Cutting as-indacene into fragments: lower bounds in the Hubbard model

The molecule is C₁₂H₈, with the SMILES C1=CC2=CC=C3C=CC=C3C2=C1. Its 12 carbons, numbered in that order, have one π orbital each, and the 14 bonds are 1–2–…–12, 1–12, 3–11 and 6–10. The Hamiltonian is H = −Σ tᵢⱼhᵢⱼ + U Σ nᵢ↑nᵢ↓, where hᵢⱼ = Σσ (c†ᵢσ cⱼσ + h.c.) hops along a bond. The hopping tᵢⱼ is 0.9 on 3–11 and 6–10, and 1 on the other bonds, with U = 4.

We bound E₀, the lowest energy of this finite lattice model with 12 π electrons, using interacting pieces of at most six atoms.

Bounds are rounded outwards (lower ones down, upper ones up), unless marked “about”. Gaps and percentages come from the printed numbers.

From above, the best determinant found, which breaks spin symmetry with |n↑ − n↓| up to 0.77, gives −5.812 and a Lanczos vector of spin 0 over 853,776 determinants gives E₀ ≤ −7.303, with a hopping energy of −12.4. For a lower bound, put xᵢ = nᵢ − 1 and qᵢ = xᵢ²/2. Since Σxᵢ = 0, the on-site terms equal 4Σqᵢ, and any multiple μΣxᵢ can be subtracted. If H is cut into pieces, E₀ is at least the sum of their lowest eigenvalues, each taken over all electron numbers N and spins S (Anderson's bound).

Start with the pentagons and hexagons. Each term is shared equally among those of the three pieces that contain it. Here μ = 0. Like pieces share a row.

piece | how many | N, S | energy ≥
−(h₁₂ + h₁,₁₂ + h₂₃ + h₁₁,₁₂) − 0.45h₃,₁₁ + 4(q₁ + q₂ + q₁₂) + 2(q₃ + q₁₁) | 2 | 5, 1/2 | −2.788
−(h₃₄ + h₄₅ + h₅₆ + h₁₀,₁₁) − 0.45(h₃,₁₁ + h₆,₁₀) + 2(q₃ + q₆ + q₁₀ + q₁₁) + 4(q₄ + q₅) | 1 | 6, 0 | −3.776

So E₀ ≥ −2×2.788 − 3.776 = −9.352. The pieces' ground states disagree: ⟨h₃,₁₁⟩ is 0.24 in {1, 2, 3, 11, 12} but 0.54 in {3, 4, 5, 6, 10, 11} (the symmetry-averaged trial state has 0.54), and ⟨q₁₀⟩ is 0.104 in {6, 7, 8, 9, 10} but 0.151 in {3, 4, 5, 6, 10, 11} (the trial state has 0.121). Moving a little of a term to the piece where it contributes the higher energy raises the sum.

The next table tunes the shares, then adds a free-electron piece that spans the whole graph (its minimum is −Σ|one-electron levels|), and then lets overlapping pieces trade terms Sᵢ·Sⱼ, xᵢxⱼ and longer hops that cancel in the sum. Each entry has its own tuned μ.

pieces | how many | atoms in each | equal | tuned | free piece | trades | gap/hopping energy | seconds
bonds | 14 | 2 | −18.13 | −18.10 | −13.28 | −13.28 | 48% | 0.7
stars (an atom and its neighbours) | 12 | 3–4 | −10.84 | −9.48 | −9.48 | −9.38 | 17% | 2.0
connected triples | 20 | 3 | −11.97 | −10.83 | −10.53 | −10.34 | 24% | 1.3
pentagons and hexagons | 3 | 5–6 | −9.35 | −9.29 | −9.19 | −9.06 | 14% | 2.9
connected sets of four | 33 | 4 | −11.95 | −9.21 | −9.21 | −8.52 | 9.8% | 6.4
bonds with all their neighbours | 14 | 4–6 | −10.64 | −8.98 | −8.98 | −8.12 | 6.6% | 17

For the bonds with all their neighbours, the three steps remove 50%, 0% and 26% of the equal shares' gap. The connected sets of four end above the pentagons and hexagons, although the latter have up to six atoms. Without the free piece, the tuned bonds do worse than simply dropping U, which gives about −15.72.

Here is a whole certificate on the bonds with all their neighbours, with the shares from the column “tuned” rounded. Here μ = 0. Three pieces are left with no terms. Copies are images under the symmetry (1↔8, 2↔7, 3↔6, 4↔5, 9↔12, 10↔11). A piece's slack is its mean in the symmetry-averaged trial state less its bound.

piece | copies | N, S | energy ≥ | slack
−0.1(h₁₂ + h₃₄ + h₃,₁₁) − 0.3h₂₃ + 0.1(q₁ + q₄) + 1.1q₂ + q₃ | 2 | 5, 1/2 | −0.362 | 0.095
−0.6h₁₂ − 0.4h₁,₁₂ − 0.2h₂₃ + 2.3q₁ + 1.9q₂ − 0.2q₃ + 0.6q₁₂ | 2 | 4, 0 | −0.841 | 0.141
−0.3h₁₂ − 0.4h₁,₁₂ − 0.1h₁₁,₁₂ + 1.4q₁ + 0.4q₂ − 0.1q₁₁ + 1.2q₁₂ | 2 | 3, 1/2 or 5, 1/2 | −0.587 | 0.101
−0.2(h₁,₁₂ + h₃,₁₁ + h₁₀,₁₁) − 0.5h₁₁,₁₂ + 0.2q₁ + 0.1q₁₀ + 1.8q₁₁ + 1.9q₁₂ | 2 | 5, 1/2 | −0.666 | 0.153
−0.5(h₂₃ + h₄₅) − 0.9h₃₄ − 0.4h₃,₁₁ + 0.6(q₂ + q₅) + 3.2q₃ + 3.3q₄ − 0.1q₁₁ | 2 | 5, 1/2 | −1.488 | 0.266
−0.2(h₃,₁₁ + h₆,₁₀) − 0.4(h₉,₁₀ + h₁₁,₁₂) − 0.6h₁₀,₁₁ + 0.3(q₉ + q₁₂) + 2.3(q₁₀ + q₁₁) | 1 | 6, 0 | −1.157 | 0.230

So E₀ ≥ −2×0.362 − 2×0.841 − 2×0.587 − 2×0.666 − 2×1.488 − 1.157 = −9.045. The slacks of all copies add up to 1.742, which is this certificate's gap, and 31% of that lies in the piece on {2, 3, 4, 5, 11} and its image. The best entry in the table of all the cuts gives −8.12 ≤ E₀ ≤ −7.303.